Random isotopes in a harmonic honeycomb lattice: the zero-point energy

Atoms of mass 1 (A) and 2 (B) on an infinite honeycomb lattice with alternating A and B atoms move in two dimensions. A spring along the unit vector d costs ½K(d·(x_i − x_j))², with K = 3 to first neighbours (3/2 springs per atom) and K = 1 to second neighbours (3 springs per atom). Independently, with probability 1/4, each B atom has its mass multiplied by 9.
Bound the quantum ground-state energy per atom, e, with ħ = 1.

Bounds and ranges, including those in percent, are rounded outwards (lower ends down, upper ends up). Gaps and other percentages come from the printed bounds.

Let ξ = 1 or 1/9 be the factor on a B atom's inverse mass, so that ξ_k = ⟨ξᵏ⟩ = 7/9, 61/81, 547/729, 4921/6561. With D the force-constant matrix in mass-weighted coordinates, e = ½ tr √D per atom. This is 2.21106 to 2.21137 if every ξ = 1, and 1.63023 to 1.63088 if every ξ = 1/9. It is jointly concave in the ξ's and, as a trace norm, jointly convex in their square roots. By Jensen's inequality, the uniform crystal with ξ = 7/9 gives e ≤ 2.1060, and that with ξ = 25/36 = ⟨√ξ⟩² gives e ≥ 2.0625. With Φ the force constants, D has the spectrum of D′ = √Φ M⁻¹ √Φ, which is linear in the ξ's. Raising one ξ lowers D′^(−1/2), and with it the slope of e in any other, so e is also concave in the probability. Two pure domains thus give e ≥ 3/4 × 2.21106 + 1/4 × 1.63023 ≥ 2.0658.

At most μ₀ = 2 modes per atom can have ω > 0. The moments μ_k = tr Dᵏ per atom are sums over closed walks on the atoms. Staying has the matrix weight Σ K ddᵀ/m, and stepping along a spring −K ddᵀ/m. Using one B atom j times brings a factor ξ_j:
μ₁ = 15/2 + (15/4)ξ₁ = 125/12
μ₂ = 237/4 + (27/2)ξ₁ + (225/16)ξ₂ + ¾ξ₁² = 34903/432
μ₃ = 3921/8 + (2187/16)ξ₁ + (1215/16)ξ₂ − (243/32)ξ₁² + (3375/64)ξ₃ + (135/16)ξ₁ξ₂ + (3/32)ξ₁³ ≈ 693.5864
μ₄ = 67437/16 + (10287/8)ξ₁ + (12393/16)ξ₂ − (243/16)ξ₁² + (6075/16)ξ₃ − (891/16)ξ₁ξ₂ − (81/32)ξ₁³ + (50625/256)ξ₄ + (675/16)ξ₁ξ₃ + (681/32)ξ₂² + (69/32)ξ₁²ξ₂ + (3/64)ξ₁⁴ ≈ 6226.162

Now 2e sums ω over the modes, and μ_k sums ω²ᵏ. By Hölder's inequality, e ≤ ½√(μ₀μ₁) ≤ 2.2822 and e ≥ ½√(μ₁³/μ₂) ≥ 1.8701. Polynomials that are nonnegative for ω ≥ 0 and have no odd power beyond ω, summed over the modes, do better:
(ω − 1.5)²(ω − 3)²(ω² + 9ω + 24.75) = ω⁶ − 27ω⁴ + 379.6875ω² − 820.125ω + 501.1875 ≥ 0, so 1640.25e ≤ 501.1875μ₀ + 379.6875μ₁ − 27μ₂ + μ₃, or e ≤ 2.1153.
ω(ω − 2)²(ω − 3)²(31ω³ + 310ω² + 1111ω + 1500) = 31ω⁸ − 842ω⁶ + 8623ω⁴ − 50004ω² + 54000ω ≥ 0, so 108000e ≥ 50004μ₁ − 8623μ₂ + 842μ₃ − 31μ₄, or e ≥ 1.9923.

Such polynomials with n double roots need the moments up to μ_2n, and the best roots are Gauss nodes. The moments are exact, from an expansion in the fluctuations of ξ with the listed number of terms.
n | μ_2n/μ_(2n−1) | terms | e ≥ | e ≤ | gap/upper bound | seconds from n − 1 to n
2 | 8.98 | 1785 | 1.994 | 2.110 | 5.5% | 0.006
3 | 9.40 | 12852 | 2.030 | 2.086 | 2.7% | 0.02
4 | 9.66 | 85800 | 2.0462 | 2.0760 | 1.4% | 0.2
5 | 9.85 | 549303 | 2.0535 | 2.0724 | 0.91% | 2
6 | 9.99 | 3406887 | 2.0586 | 2.0705 | 0.57% | 13
The moments haven't caught up with the lower bound from uniform crystals, and 2.0658 ≤ e ≤ 2.0705.

The random mixture lies at most 0.23% above two pure domains. At other probabilities, with n = 5 or the domains for the lower bound:
probability | μ₁ | μ₂ | e ≥ | e ≤ | excess over domains
0.1 | 131/12 | 84.846 | 2.1529 (domains) | 2.1575 | at most 0.22%
0.5 | 115/12 | 32011/432 | 1.9206 (domains) | 1.9284 | at most 0.41%
0.75 | 8.75 | 3239/48 | 1.7754 (domains) | 1.7830 | at most 0.43%
0.9 | 8.25 | 63.5425 | 1.6883 (domains) | 1.6955 | at most 0.43%